Four charged spinless bosons on a sphere

Four charged spinless bosons move on a continuous sphere of radius R = 2 bohr. In units of R and ħ²/mR², and with angular momenta l, H = Σ½lᵢ² + ΣV over six pairs, with V = 2/r along the chord r. E is the lowest level of symmetry P°.

Bounds are rounded outwards (lower ones down, upper ones up); a tiny safety margin can shift even round values. Gaps come from the printed numbers.

Shells l = 0, 1, 2, 3, … have energies 0, 1, 3, 6, … This symmetry first occurs in the configuration s³p, and has 1, 1, 1, 2, 2, 1, 1, … multiplets at kinetic energies 1, 3, 4, 6, 7, 8, 9, … So r ≤ 2 gives E ≥ 1 + 6 × 1 = 7.

In Legendre polynomials 1/r = ΣPₖ and r = 4/3 − (4/5)P₁ − (4/21)P₂ − … By exchange symmetry and angular momentum J, that state and the first of some other symmetries have these numbers of pairs.
pair | J | ⟨1/r⟩ = ⟨P₀⟩ + ⟨P₁⟩ + … | ⟨r⟩ | P° | Sᵉ | Dᵉ | F°
s², symmetric | 0 | 1 | 4/3 | 3 | 6 | 1 | 0
sp, symmetric | 1 | 1 + 1/3 = 4/3 | 16/15 | 3 | 0 | 4 | 3
p², symmetric | 2 | 1 + 0 + 1/25 = 26/25 | 232/175 | 0 | 0 | 1 | 3
For P°, first order is 1 + 2 × (3.0000 + 4.0000), so E ≤ 15.001. Bazley's V ≥ Π(ΠV⁻¹Π)⁻¹Π, with Π projecting on this configuration, puts 1/⟨r⟩ for ⟨1/r⟩, giving 1 + 2 × (2.2500 + 2.8125) ≈ 11.125, but the untouched levels start at 3, so only that much is proved.

Projecting V + c on all products under a kinetic cut leaves the others above cut − 6c. For example 1/(V + 3.3) ≈ 0.201 − 0.0506P₁ − 0.0308P₂ − 0.0207P₃ − … Against Rayleigh–Ritz there, relative to the Coulomb shift 11.2:
cut | multiplets | c | lower | upper | gap | time
4 | 2 | 0 | 4.000 | 13.618 | 86% | 10 ms
7 | 5 | 0 | 7.000 | 12.778 | 52% | 20 ms
11 | 11 | 0 | 11.000 | 12.398 | 12% | 60 ms
16 | 24 | 0.6 | 11.907 | 12.257 | 3.1% | 0.14 s
23 | 57 | 1.8 | 11.988 | 12.192 | 1.8% | 0.53 s
32 | 120 | 3.3 | 12.026 | 12.171 | 1.3% | 2.9 s
At the last cut c = 0 would give 11.987. Altogether 12.026 ≤ E ≤ 12.171. In the trial state's main configurations, the projected (and trial) state has weight 0.672 (0.645) in s³p, 0.177 (0.176) in sp³, 0.076 (0.084) in s²pd, 0.036 (0.040) in p³d and 0.010 (0.014) in s²df, and its pairs average P₁ ≈ −0.077 (−0.083), P₂ ≈ −0.061 (−0.067) and P₃ ≈ −0.017 (−0.021).

The same method encloses those other symmetries' lowest levels.
symmetry | first in | first order | lowest level | against E
Sᵉ | s⁴ | 0 + 2 × (6.0000) ≈ 12.000 | [9.89, 10.01] | 2.016 to 2.281 below
Dᵉ | s²p² | 2 + 2 × (1.0000 + 5.3333 + 1.0400) ≈ 16.747 | [12.77, 12.93] | 0.599 to 0.904 above
F° | sp³ | 3 + 2 × (4.0000 + 3.1200) ≈ 17.240 | [13.46, 13.57] | 1.289 to 1.544 above